A lower bound worked in full for hydrogen sulfide (H₂S) with H1–S–H2 at 150°, (4e, 4o)

The model geometry is C2v, with these bond lengths in Å: each S–H 1.35. Angle: H1–S–H2 92°. From there the angle H1–S–H2 is set to 150°. H is the Coulomb Hamiltonian of 4 electrons in the 4 natural orbitals of a ¹A₁ CASSCF/cc-pVDZ solution, with 7 inner orbitals (4 a₁, 2 b₁, 1 b₂) kept full.

Orbitals (C2v labels; main atomic weights):
1 (a₁): σ(S–H); S 3p 54%, H 1s 33%
2 (b₂): σ(S–H); S 3p 53%, H 1s 45%
3 (a₁): σ*(S–H); H 1s 56%, S 3s 21%
4 (b₂): σ*(S–H); H 1s 51%, S 3p 42%

With E_pq = Σ_σ a†_pσ a_qσ, and leaving out the constant energy of the nuclei and inner orbitals, H = Σ h_pq E_pq + ½ Σ (pq|rs)(E_pq E_rs − δ_qr E_ps). The integrals below, rounded to whole millihartrees (mEh), define this finite model, whose lower bounds say nothing about the continuum. Those not related to them by permutation symmetry are zero.
h₁₁ = −1876, h₂₂ = −1887, h₃₃ = −1430, h₄₄ = −993, h₁₃ = −132, h₂₄ = 108
(11|11) = 478, (22|22) = 474, (33|33) = 505, (44|44) = 506, (11|22) = 441, (11|33) = 469, (11|44) = 451, (22|33) = 458, (22|44) = 477, (33|44) = 481
(12|12) = 117, (13|13) = 102, (14|14) = 47, (23|23) = 102, (24|24) = 92, (34|34) = 141
(11|13) = 61, (11|24) = −35, (12|14) = 21, (12|23) = −84, (12|34) = −115, (13|22) = −8, (13|24) = −72, (13|33) = 23, (13|44) = −2, (14|23) = −55, (14|34) = −45, (22|24) = −9, (23|34) = 105, (24|33) = 12, (24|44) = −7

Enclose its lowest singlet energy E by a trial state and a certificate short enough to check.

Energy bounds are rounded outwards (lower ones down, upper ones up), and floors on eigenvalues and the certificate's constant are rounded down. Gaps come from the printed energies.

The determinant Φ with occupations |2200⟩ has E₀ = 2h₁₁ + 2h₂₂ + (11|11) + (22|22) + 4(11|22) − 2(12|12) = −5044. These orthogonal functions have its spin:
E₃₁²Φ/2, with coupling to Φ (13|13) = 102, lies −2h₁₁ + 2h₃₃ − (11|11) + (33|33) − 4(11|22) + 4(22|33) + 2(12|12) − 2(23|23) = 1017 above it
E₃₂²Φ/2, with coupling to Φ (23|23) = 102, lies −2h₂₂ + 2h₃₃ − (22|22) + (33|33) − 4(11|22) + 4(11|33) + 2(12|12) − 2(13|13) = 1087 above it
E₃₁E₄₂Φ, with squared norm 4 and coupling to Φ 4(13|24) − 2(14|23) = −178
E₄₂²Φ/2, with coupling to Φ (24|24) = 92
E₄₁²Φ/2, with coupling to Φ (14|14) = 47
On Φ and these, H − E₀ has the lower triangle [0; 102, 1017; 102, 117, 1087; −178, −58, 340, 6502; 92, 0, 141, −58, 2000; 47, 141, 0, 340, 117, 1988]. The coefficients 1, −0.08, −0.09, 0.03, −0.04, −0.02 give E ≤ −5044 − 27.9275/1.0201 ≤ −5071.37. Full CI, which is numerically exact, gives E ≤ −5081.267, so the correlation energy E₀ − E is 37.267 mEh.

On 4 electrons, H is a sum over pairs of K = (h + h′)/3 + v, where h and h′ act on the pair's two electrons and v is their repulsion. A singlet has on average 3 singlet and 3 triplet pairs. Each costs at least K's lowest eigenvalue for its spin (the D condition). The normalized pair 11 has 2×(−1876)/3 + 478 = −772.7, and 12 has (−1876 − 1887)/3 + 441 ± 117. Here are K's blocks, as rounded lower triangles, each with a floor on its eigenvalues that was proved by exact elimination.
Singlet 11, 13, 22, 24, 33, 44: [−772.7; 24.0, −531.0; 117.0, −118.8, −784.0; 29.7, −170.0, 38.2, −391.0; 102.0, −29.7, 102.0, 148.5, −448.3; 47.0, −63.6, 92.0, 41.0, 141.0, −156.0] ≥ −927.1
Singlet 12, 14, 23, 34: [−696.3; 22.0, −458.3; −136.0, −187.0, −545.7; −127.0, −91.0, 153.0, −185.7] ≥ −800.9
Triplet 12, 14, 23, 34: [−930.3; −20.0, −552.3; −32.0, −43.0, −749.7; −17.0, −1.0, 57.0, −467.7] ≥ −937.9
Triplet 13, 24: [−735.0; −60.0, −575.0] ≥ −755.0
So E ≥ −3×927.1 − 3×937.9 = −5595.0, a gap of 1379% of the correlation energy.

Holes give the Q condition. The full shell has the Fock elements F₁₁ = −1876 + 478 + 2×441 − 117 + 2×469 − 102 + 2×451 − 47 = 1058, F₂₂ = −1887 + 474 + 2×441 − 117 + 2×458 − 102 + 2×477 − 92 = 1028, F₃₃ = −1430 + 505 + 2×469 − 102 + 2×458 − 102 + 2×481 − 141 = 1546, F₄₄ = −993 + 506 + 2×451 − 47 + 2×477 − 92 + 2×481 − 141 = 2051, F₁₃ = 61 and F₂₄ = −80, and the energy tr(h + F) = −503. Its 4 holes have −F for h and the same repulsion, and form 3 singlet and 3 triplet pairs.
Singlet 11, 13, 22, 24, 33, 44: [−227.3; 57.5, −297.0; 117.0, −118.8, −211.3; 29.7, −170.0, 25.0, −457.3; 102.0, 3.8, 102.0, 148.5, −525.7; 47.0, −63.6, 92.0, 27.8, 141.0, −861.3] ≥ −925.2
Singlet 12, 14, 23, 34: [−137.3; 12.7, −538.3; −112.3, −187.0, −298.0; −127.0, −67.3, 143.7, −577.0] ≥ −649.7
Triplet 12, 14, 23, 34: [−371.3; −29.3, −632.3; −55.7, −43.0, −502.0; −17.0, 22.7, 66.3, −859.0] ≥ −874.7
Triplet 13, 24: [−501.0; −60.0, −641.3] ≥ −663.5
So E ≥ −503 − 3×925.2 − 3×874.7 = −5902.7, a gap of 2204%.

Subtracting squares first does better. Let γ_pq = ⟨E_pq⟩ and Γ_pq,rs = Σ_στ ⟨a†_pσ a†_qτ a_sτ a_rσ⟩ = Γ_qp,sr = Γ_rs,pq in a real state, so that ⟨H⟩ = Σ h_pq γ_pq + ½ Σ (pr|qs) Γ_pq,rs. ‖B‖² is ⟨B†B⟩ summed over any spin components, P†_pq = a†_p↑a†_q↓ + a†_q↑a†_p↓ (one term if p = q), T†_pq creates a normalized triplet pair, and σ_pq = a†_p σ a_q with Pauli's matrices.
s₁ = ‖P†₁₂ − 0.62P†₂₃ + 0.17P†₁₄ − 0.11P†₃₄‖² = 2.8508 − 1.0289γ₁₁ − 1.3844γ₂₂ − 0.3965γ₃₃ − 0.041γ₄₄ + 1.2774γ₁₃ − 0.4764γ₂₄ + Γ₁₂,₁₂ + Γ₁₂,₂₁ + 0.0289Γ₁₄,₁₄ + 0.0289Γ₁₄,₄₁ + 0.3844Γ₂₃,₂₃ + 0.3844Γ₂₃,₃₂ + 0.0121Γ₃₄,₃₄ + 0.0121Γ₃₄,₄₃ + 0.34Γ₁₂,₁₄ − 1.24Γ₁₂,₂₃ − 1.24Γ₁₂,₃₂ − 0.22Γ₁₂,₃₄ + 0.34Γ₁₂,₄₁ − 0.22Γ₁₂,₄₃ − 0.2108Γ₁₄,₂₃ − 0.2108Γ₁₄,₃₂ − 0.0374Γ₁₄,₃₄ − 0.0374Γ₁₄,₄₃ + 0.1364Γ₂₃,₃₄ + 0.1364Γ₂₃,₄₃
s₂ = ‖P†₂₂ + 0.87P†₁₁ + 0.18P†₃₃ + 0.09P†₄₄‖² = 1.7974 − 0.7569γ₁₁ − γ₂₂ − 0.0324γ₃₃ − 0.0081γ₄₄ + 0.37845Γ₁₁,₁₁ + 0.5Γ₂₂,₂₂ + 0.0162Γ₃₃,₃₃ + 0.00405Γ₄₄,₄₄ + 0.87Γ₁₁,₂₂ + 0.1566Γ₁₁,₃₃ + 0.0783Γ₁₁,₄₄ + 0.18Γ₂₂,₃₃ + 0.09Γ₂₂,₄₄ + 0.0162Γ₃₃,₄₄
s₃ = ‖T†₂₃ − 0.56T†₁₄ − 0.13T†₁₂‖² = 3.9915 − 0.49575γ₁₁ − 1.52535γ₂₂ − 1.5γ₃₃ − 0.4704γ₄₄ − 0.39γ₁₃ − 0.2184γ₂₄ + 0.00845Γ₁₂,₁₂ − 0.00845Γ₁₂,₂₁ + 0.1568Γ₁₄,₁₄ − 0.1568Γ₁₄,₄₁ + 0.5Γ₂₃,₂₃ − 0.5Γ₂₃,₃₂ + 0.0728Γ₁₂,₁₄ − 0.13Γ₁₂,₂₃ + 0.13Γ₁₂,₃₂ − 0.0728Γ₁₂,₄₁ − 0.56Γ₁₄,₂₃ + 0.56Γ₁₄,₃₂
s₄ = ‖P†₂₂ − 0.79P†₁₃ + 0.42P†₂₄ + 0.09P†₃₃‖² = 2.6091 − 0.6241γ₁₁ − 1.1764γ₂₂ − 0.6322γ₃₃ − 0.1764γ₄₄ + 0.1422γ₁₃ − 0.84γ₂₄ + 0.6241Γ₁₃,₁₃ + 0.6241Γ₁₃,₃₁ + 0.5Γ₂₂,₂₂ + 0.1764Γ₂₄,₂₄ + 0.1764Γ₂₄,₄₂ + 0.00405Γ₃₃,₃₃ − 1.58Γ₁₃,₂₂ − 0.6636Γ₁₃,₂₄ − 0.1422Γ₁₃,₃₃ − 0.6636Γ₁₃,₄₂ + 0.84Γ₂₂,₂₄ + 0.09Γ₂₂,₃₃ + 0.0756Γ₂₄,₃₃
s₅ = ‖E₂₄ − 0.58E₁₃ − 0.12E₃₁ + 0.1E₄₂‖² = 0.0144γ₁₁ + 0.01γ₂₂ + 0.3364γ₃₃ + γ₄₄ + 0.3508Γ₁₃,₃₁ + 1.01Γ₂₄,₄₂ + 0.1392Γ₁₁,₃₃ − 0.356Γ₁₂,₃₄ − 1.184Γ₁₄,₃₂ + 0.2Γ₂₂,₄₄
s₆ = ‖σ₃₃ + 0.62σ₄₄‖² = 3γ₃₃ + 1.1532γ₄₄ − 3Γ₃₃,₃₃ − 1.24Γ₃₄,₃₄ − 2.48Γ₃₄,₄₃ − 1.1532Γ₄₄,₄₄
s₇ = ‖E₂₃ − 0.86E₁₄ + 0.12E₃₂ − 0.07E₄₁‖² = 0.0049γ₁₁ + 0.0144γ₂₂ + γ₃₃ + 0.7396γ₄₄ + 0.7445Γ₁₄,₄₁ + 1.0144Γ₂₃,₃₂ + 0.1204Γ₁₁,₄₄ − 0.3464Γ₁₂,₄₃ − 1.7368Γ₁₃,₄₂ + 0.24Γ₂₂,₃₃
s₈ = ‖P†₂₃ + 0.63P†₁₂ − 0.11P†₁₄ − 0.05P†₃₄‖² = 2.823 − 0.409γ₁₁ − 1.3969γ₂₂ − 1.0025γ₃₃ − 0.0146γ₄₄ − 1.271γ₁₃ + 0.2386γ₂₄ + 0.3969Γ₁₂,₁₂ + 0.3969Γ₁₂,₂₁ + 0.0121Γ₁₄,₁₄ + 0.0121Γ₁₄,₄₁ + Γ₂₃,₂₃ + Γ₂₃,₃₂ + 0.0025Γ₃₄,₃₄ + 0.0025Γ₃₄,₄₃ − 0.1386Γ₁₂,₁₄ + 1.26Γ₁₂,₂₃ + 1.26Γ₁₂,₃₂ − 0.063Γ₁₂,₃₄ − 0.1386Γ₁₂,₄₁ − 0.063Γ₁₂,₄₃ − 0.22Γ₁₄,₂₃ − 0.22Γ₁₄,₃₂ + 0.011Γ₁₄,₃₄ + 0.011Γ₁₄,₄₃ − 0.1Γ₂₃,₃₄ − 0.1Γ₂₃,₄₃
s₉ = ‖E₁₄ − 0.94E₃₄ + 0.32E₂₁‖² = 0.1024γ₁₁ + 1.8836γ₄₄ + 0.1024Γ₁₂,₂₁ + Γ₁₄,₄₁ + 0.8836Γ₃₄,₄₃ + 0.64Γ₁₁,₂₄ − 0.6016Γ₁₃,₂₄ − 1.88Γ₁₄,₄₃

In ⟨H⟩ − 120s₁ − 127s₂ − 73.7s₃ − 98s₄ − 199.8s₅ − 45.1s₆ − 107s₇ − 4s₈ − 21.3s₉, these coefficients change:
constant: −2.8508×120 − 1.7974×127 − 3.9915×73.7 − 2.6091×98 − 2.823×4 ≥ −1131.53
γ₁₁: −1876 + 1.0289×120 + 0.7569×127 + 0.49575×73.7 + 0.6241×98 − 0.0144×199.8 − 0.0049×107 + 0.409×4 − 0.1024×21.3 ≈ −1562.65
γ₂₂: −1887 + 1.3844×120 + 127 + 1.52535×73.7 + 1.1764×98 − 0.01×199.8 − 0.0144×107 + 1.3969×4 ≈ −1364.12
γ₃₃: −1430 + 0.3965×120 + 0.0324×127 + 1.5×73.7 + 0.6322×98 − 0.3364×199.8 − 3×45.1 − 107 + 1.0025×4 ≈ −1511.3
γ₄₄: −993 + 0.041×120 + 0.0081×127 + 0.4704×73.7 + 0.1764×98 − 199.8 − 1.1532×45.1 − 0.7396×107 + 0.0146×4 − 1.8836×21.3 ≈ −1306.1
γ₁₃: −264 − 1.2774×120 + 0.39×73.7 − 0.1422×98 + 1.271×4 ≈ −397.4
γ₂₄: 216 + 0.4764×120 + 0.2184×73.7 + 0.84×98 − 0.2386×4 ≈ 370.63
Γ₁₁,₁₁: 239 − 0.37845×127 ≈ 190.94
Γ₁₂,₁₂: 441 − 120 − 0.00845×73.7 − 0.3969×4 ≈ 318.79
Γ₁₂,₂₁: 117 − 120 + 0.00845×73.7 − 0.3969×4 − 0.1024×21.3 ≈ −6.15
Γ₁₃,₁₃: 469 − 0.6241×98 ≈ 407.84
Γ₁₃,₃₁: 102 − 0.6241×98 − 0.3508×199.8 ≈ −29.25
Γ₁₄,₁₄: 451 − 0.0289×120 − 0.1568×73.7 − 0.0121×4 ≈ 435.93
Γ₁₄,₄₁: 47 − 0.0289×120 + 0.1568×73.7 − 0.7445×107 − 0.0121×4 − 21.3 ≈ −45.92
Γ₂₂,₂₂: 237 − 0.5×127 − 0.5×98 = 124.5
Γ₂₃,₂₃: 458 − 0.3844×120 − 0.5×73.7 − 4 ≈ 371.02
Γ₂₃,₃₂: 102 − 0.3844×120 + 0.5×73.7 − 1.0144×107 − 4 ≈ −19.82
Γ₂₄,₂₄: 477 − 0.1764×98 ≈ 459.71
Γ₂₄,₄₂: 92 − 0.1764×98 − 1.01×199.8 ≈ −127.09
Γ₃₃,₃₃: 252.5 − 0.0162×127 − 0.00405×98 + 3×45.1 ≈ 385.35
Γ₃₄,₃₄: 481 − 0.0121×120 + 1.24×45.1 − 0.0025×4 ≈ 535.46
Γ₃₄,₄₃: 141 − 0.0121×120 + 2.48×45.1 − 0.0025×4 − 0.8836×21.3 ≈ 232.57
Γ₄₄,₄₄: 253 − 0.00405×127 + 1.1532×45.1 ≈ 304.49
Γ₁₁,₂₂: 117 − 0.87×127 = 6.51
Γ₁₁,₂₄: 42 − 0.64×21.3 ≈ 28.37
Γ₁₁,₃₃: 102 − 0.1566×127 − 0.1392×199.8 ≈ 54.3
Γ₁₁,₄₄: 47 − 0.0783×127 − 0.1204×107 ≈ 24.17
Γ₁₂,₁₄: −70 − 0.34×120 − 0.0728×73.7 + 0.1386×4 ≈ −115.61
Γ₁₂,₂₃: −168 + 1.24×120 + 0.13×73.7 − 1.26×4 ≈ −14.66
Γ₁₂,₃₂: −16 + 1.24×120 − 0.13×73.7 − 1.26×4 ≈ 118.18
Γ₁₂,₃₄: −144 + 0.22×120 + 0.356×199.8 + 0.063×4 ≈ −46.22
Γ₁₂,₄₁: 42 − 0.34×120 + 0.0728×73.7 + 0.1386×4 ≈ 7.12
Γ₁₂,₄₃: −110 + 0.22×120 + 0.3464×107 + 0.063×4 ≈ −46.28
Γ₁₃,₂₂: −168 + 1.58×98 = −13.16
Γ₁₃,₂₄: −230 + 0.6636×98 + 0.6016×21.3 ≈ −152.15
Γ₁₃,₃₃: 46 + 0.1422×98 ≈ 59.94
Γ₁₃,₄₂: −110 + 0.6636×98 + 1.7368×107 ≈ 140.87
Γ₁₄,₂₃: −230 + 0.2108×120 + 0.56×73.7 + 0.22×4 ≈ −162.55
Γ₁₄,₃₂: −144 + 0.2108×120 − 0.56×73.7 + 1.184×199.8 + 0.22×4 ≈ 77.47
Γ₁₄,₃₄: −4 + 0.0374×120 − 0.011×4 ≈ 0.44
Γ₁₄,₄₃: −90 + 0.0374×120 − 0.011×4 + 1.88×21.3 ≈ −45.51
Γ₂₂,₂₄: −18 − 0.84×98 = −100.32
Γ₂₂,₃₃: 102 − 0.18×127 − 0.09×98 − 0.24×107 = 44.64
Γ₂₂,₄₄: 92 − 0.09×127 − 0.2×199.8 = 40.61
Γ₂₃,₃₄: 210 − 0.1364×120 + 0.1×4 ≈ 194.03
Γ₂₃,₄₃: 24 − 0.1364×120 + 0.1×4 ≈ 8.03
Γ₂₄,₃₃: 210 − 0.0756×98 ≈ 202.59
Γ₃₃,₄₄: 141 − 0.0162×127 ≈ 138.94
Sharing each, unrounded, among its equal moments gives new integrals, and a new K.
Singlet 11, 13, 22, 24, 33, 44: [−659.90; −7.40, −646.07; 6.51, −9.31, −660.41; 20.06, −5.64, 16.42, −557.45; 54.30, −51.29, 44.64, 143.25, −236.84; 24.17, −63.64, 40.61, 77.46, 138.94, −261.75] ≥ −667.35
Singlet 12, 14, 23, 34: [−662.95; 7.53, −566.25; −14.47, −42.54, −607.27; −46.25, −88.77, 162.80, −171.11] ≥ −667.35
Triplet 12, 14, 23, 34: [−650.65; 0.41, −474.40; −0.19, −120.01, −567.63; 0.03, −43.25, 31.23, −636.24] ≥ −650.67
Triplet 13, 24: [−587.56; −146.51, −303.28] ≥ −649.56
So E ≥ −1131.53 − 3×667.35 − 3×650.67 = −5085.59, a gap of 12%, and with the short trial state −5085.59 ≤ E ≤ −5071.37.

What each square buys, with the weights optimized afresh each time:
square | E ≥ with those up to it | E ≥ with all but it
s₁ | −5348 | −5332
s₂ | −5186.3 | −5297
s₃ | −5156.8 | −5130.1
s₄ | −5113.5 | −5152.4
s₅ | −5102.5 | −5102.3
s₆ | −5094.2 | −5094.8
s₇ | −5089.1 | −5092.6
s₈ | −5086.5 | −5087.5
s₉ | −5084.6 | −5086.5

A semidefinite program over all squares of aa, a†a† and a†a (DQG) certifies −5081.709 (a gap of 1.2%, in 0.03 s). Adding T1 and T2′, the sums of two squares of cubic operators whose three-electron terms cancel, gives −5081.268 (exact but for rounding).